Zero-point energy of ²³Na¹²¹Sb from local energies

The ³Σ⁻ state of ²³Na¹²¹Sb, not rotating and with electron spin ignored, is modelled in cm⁻¹ on the whole line by

H = −0.8043 d²/dx² + V, V = 12780y² − 300y³ + 600y⁴, y = 1 − e⁻ˣ < 1.

Here x = 0.96(r − 2.925) for a bond length r in Å, and the reduced mass 19.317 u gives the kinetic coefficient K = 0.8043. V was fitted to B3LYP/def2-TZVPP energies from 2.60 to 3.43 Å (rms error 0.3 cm⁻¹ about its unrounded minimum) and made to keep a single well outside that range; the rounded numbers define H.

Enclose the lowest eigenvalue E₀, and test the spectroscopic formulas for ²³Na¹²¹Sb against it. All claims are about this model, not about experiment.

Bounds, including any figure marked "at least", are rounded outwards (lower ones down, upper ones up). Slacks and percentages come from the printed numbers.

Expanding, V = 12780(x² − 1.023x³ + 0.6655x⁴ + …). Perturbation theory then gives levels Y₀₀ + ωₑ(v + ½) − ωₑxₑ(v + ½)², with ωₑ = 2√(0.8043·12780) = 202.770353, ωₑxₑ = 0.776811 and Dunham's constant Y₀₀ = 0.016423.

A Morse curve D(y − η)² has levels (2v + 1)√(KD)(1 − η) − K(v + ½)². With D = 12746 and η = 3.5×10⁻⁵, V minus that curve is about −1.561×10⁻⁵ + 0.8922y + 34y² − 300y³ + 600y⁴, which is at least −0.006 (lowest at y = −0.011). So

E₀ ≥ √(0.8043·12746)·0.999965 − 0.8043/4 − 0.006 ≥ 101.03.

For A = d/dx + W(y), H = K A†A + U with U = V − KW² + K(1 − y)dW/dy, so E₀ ≥ min U. A linear W repeats the Morse comparison. A term wy² in W would cancel the −300y³ at w ≈ −1.48, and keeps U bounded below for |w| < √(600/0.8043) = 27.3. Take

W = −0.51173 + 126.08y − 1.48y²,
U ≈ 101.1955 − 0.00174y − 4.124y² + 0.1622y³ + 598.2y⁴.

U has minima 101.1885 at y = −0.059 and 101.1883 at y = 0.059, so E₀ ≥ 101.188. That removes 89% of the Morse bound's slack. It is still 0.019 under the best upper bound below, 101.2072959. In an uncertified grid solution the discarded K⟨A†A⟩ accounts for 1.1×10⁻⁵ cm⁻¹, and the rest is the mean of U above the bound.

From above, take φ = exp(−125.58x − 126.1e⁻ˣ). Integrating by parts, 252.2⟨yⁿ⁺¹⟩ = (1.04 − n)⟨yⁿ⟩ + n⟨yⁿ⁻¹⟩, so ⟨y⟩ = 0.004124, ⟨y²⟩ = 0.00396576110, ⟨y³⟩ = 1.7606×10⁻⁵ and ⟨y⁴⟩ = 4.70372×10⁻⁵. The kinetic energy is 0.8043·125.58/2, and

E₀ ≤ ⟨H⟩ ≈ 50.5019970 + 50.6824268 − 0.0052819 + 0.0282223, at most 101.207365.

The local energy Hφ/φ ≈ 101.205 + 4.057y − 9.343y² − 300y³ + 600y⁴ has variance σ² = 0.043035. Also V ≥ 12750(y − 0.0001)² − 0.1, which puts E₁ above 301.8. Temple's inequality, E₀ ≥ ⟨H⟩ − σ²/(E₁ − ⟨H⟩), then lowers ⟨H⟩ by 0.043035/(301.8 − 101.207365) ≈ 0.0002145, to E₀ ≥ 101.207149.

Now multiply φ by a polynomial F(y). Any positive ψ gives Barta's bound E₀ ≥ min Hψ/ψ, which is the factorization with W = −ψ′/ψ; a linear program chooses F for it. Temple's bound uses the F of lowest energy (Ritz's). Each slack is the distance below 101.2072959, relative to the anharmonic shift |E₀ − ωₑ/2| = 0.178.

degree ≤ | Barta | slack | Temple | slack | Ritz (upper) | time
0 | 97.44 | 2120% | 101.207149 | 0.083% | 101.207365 | 200 ms
2 | 100.97 | 133% | 101.20716 | 0.076% | 101.207355 | 400 ms
4 | 101.192 | 8.6% | 101.2072957 | 0.00011% | 101.2072959 | 500 ms
6 | 101.207214 | 0.046% | 101.2072958 | 5.6×10⁻⁵% | 101.2072959 | 700 ms
8 | 101.2072932 | 0.0015% | 101.2072958 | 5.6×10⁻⁵% | 101.2072959 | 1.2 s

Barta's certificate for degree ≤ 4 is F = 1 − 0.00825y + 0.004y² + 0.497y³ + 0.19y⁴. Its local energy dips to 101.1929 at y = −0.060 and 101.1932 at y = 0.058, while φ has an rms width of 0.063 in y. Sturm's theorem shows that neither F nor (H − 101.192)(Fφ)/φ has a root with y ≤ 1.

Barta's bound passes Temple's for φ alone at degree 6. For ²³Na¹²¹Sb the best enclosure is 101.2072958 ≤ E₀ ≤ 101.2072959 cm⁻¹. Hence ωₑ/2 = 101.385 is too high by at least 0.17, ωₑ/2 − ωₑxₑ/4 = 101.1910 is too low by at least 0.016 and ωₑ/2 − ωₑxₑ/4 + Y₀₀ = 101.207397 is too high by at least 0.00010.

Gaps and ratios use the printed bounds unless stated. Intermediate decimals and uncertified values are each rounded from full precision. The final lower bound is the table's at degree 6, and the worked certificates are lower rungs.